Boundary terms in a cluster bound for the depleted Kondo model on the chain at n = 1

Spin-½ electrons move on an infinite one-dimensional lattice with sites A and B in each cell. Each site i of kind A also has a localized spin ½, labelled i′. Each cell's bonds, with the far end's cell offset in brackets, are A–B, B–A(1). Each site has two bonds.

  H = −Σ_bonds t T_ij + Σ_sites J_K S_i·S_i′,

with T_ij = Σ_σ (c†_iσ c_jσ + h.c.) and S_i the spin at i. Here t = 1; J_K = 3 on A; J_K = 0 on B. There is n = 1 electron per site, and e is the ground-state energy per site.

Take the cluster A0 B0 A1 B1, with sites numbered 1 to 4 in that order. Sites are named by position, so B1 is site B of cell 1. Which equalities between the means of equivalent operators raise its lower bound on e most, starting from equal weights?

Bounds are rounded outwards (lower ones down, upper ones up), and a tiny safety margin can shift even round values. Gaps and percentages come from the printed numbers.

Averaging a ground state over the lattice's symmetries keeps its energy and gives equivalent terms equal means. So if a cluster operator h has the same total coefficient, for each type of term, as one cell of H, then 2e = ⟨h⟩, which is at least the lowest level λ of h over all sectors of particle number and Sᶻ. Particle–hole symmetry makes a chemical potential unnecessary. A cluster's means refer to the lowest state of h, or to a mixture if there are several. The cluster has the bonds 12 23 34. Equal weights give
  h = −(2/3)(T_12 + T_23 + T_34) + 1.5(S_1·S_1′ + S_3·S_3′),
and e ≥ −1.7733. The largest sector has 104 states. Some of the means that should agree are (uncertified)
  S_1·S_1′ −0.506, S_3·S_3′ −0.305;
  T_12 1.172, T_23 0.994, T_34 1.328.

Upper bounds come from trial states. Uncorrelated sites, filled at random so as to minimize just the on-site terms, have energy −1.125. A Fermi sea among frozen local spins (a net spin of 0.25 per site) gives e ≤ −1.3526. Matrix-product states of bond dimension 16 and 40 give e ≤ −1.6191 and −1.6192, the last with Sᶻ = 1/2 per cell. A gap is the distance from a lower bound to −1.6192, relative to the energy −1.125 + 1.6192 = 0.4942 gained over the uncorrelated sites.

If operators F and G are equivalent in the lattice, a multiple of F − G may be added to h, and the best one forces ⟨F⟩ = ⟨G⟩. We write q_i = n_i − 1 and Y_ij = Σ_σ (c†_iσ c_jσ + h.c.)(n_i,−σ − n_j,−σ)². For the five types of operator whose means disagree most, among simple ones on up to three orbitals, imposing just the most violated relation gives
  Y_34 − Y_23, with mean 0.436: e ≥ −1.7631;
  T_34 − T_23, with mean 0.334: e ≥ −1.7655;
  q_3² T_12 − q_1² T_23, with mean 0.243: e ≥ −1.7433;
  q_2² T_34 − q_4² T_23, with mean 0.210: e ≥ −1.7622;
  S_3·S_3′ − S_1·S_1′, with mean 0.201: e ≥ −1.7581.
Each step below makes such trials and keeps the best, reoptimizing all coefficients. An arrow is a translation, and ~ another symmetry.
step | F | G | their sites | ⟨F⟩, ⟨G⟩ before | both after | lower bound | its rise as a share of the starting gap
1 | q_3² T_12 | q_1² T_23 | A1 A0 B0 ~ A0 B0 A1 | 0.412, 0.169 | 0.295 | −1.7433 | 19%
2 | q_2² | q_4² | B0 → B1 | 0.375, 0.253 | 0.386 | −1.7370 | 4.1%
3 | S_3·S_3′ | S_1·S_1′ | A1 → A0 | −0.327, −0.497 | −0.420 | −1.7281 | 5.8%
4 | T_12 | T_23 | A0 B0 ~ B0 A1 | 1.304, 0.933 | 1.167 | −1.6863 | 27%
5 | T_12 | T_34 | A0 B0 → A1 B1 | 1.167, 0.831 | 1.079 | −1.6638 | 15%

At step 5 the largest mismatch, 0.355 between Y_12 and Y_34, would have gained 0.0120, against 0.0225 for the one kept. Steps 1 and 2 bring in operators that h did not contain. Rounded to three decimals, which removes steps 1 and 2, the final certificate adds to h
  1.5(S_3·S_3′ − S_1·S_1′) + 0.333(T_12 − T_23) + 0.333(T_12 − T_34).
With 0, 1, 2, … electrons the lowest levels are about 0.00, −2.93, −3.327, −3.327, −3.328, −3.327, −3.327, −2.93, 0.00. The proved minimum gives e ≥ −3.3278/2 = −1.6639. A separate certificate, not shown, has less rounded coefficients, and its own minimum over all particle numbers gives −1.6638.

Optimizing the weights of H's terms imposes 3 relations and gives −1.6638. Whole families (on any orbitals, primed or not), with P_ij = c†_i↑ c†_i↓ c_j↓ c_j↑ + h.c., X_ij = Σ_σ (c†_iσ c_jσ + h.c.)(n_i,−σ − ½) and S_ij = ½ c†_i σ c_j + h.c. (σ being the Pauli matrices), add next to nothing to that. The trials were of q_i², q_i q_j, S_i·S_j, P_ij, X_ij, Y_ij, q_i² q_j², S_k·S_ij, q_k² T_ij and q_k² S_i·S_j, alone and in combination.

The gap 0.0446 of the best bound splits among the terms of H by the difference of their uncertified means:
term | coefficient per site | mean in the bound | in the best trial state | part of the gap
S_i·S_i′ on A | 1.5 | −0.3897 | −0.4545 | −0.097
T_ij | −1 | 1.0792 | 0.9375 | 0.142

Result: −1.6638 ≤ e ≤ −1.6192, a gap of 9.0%. The lower bound comes from the separate certificate for step 5. The best mean-field energy found, −1.3526, is too high by 0.2666 to 0.3112.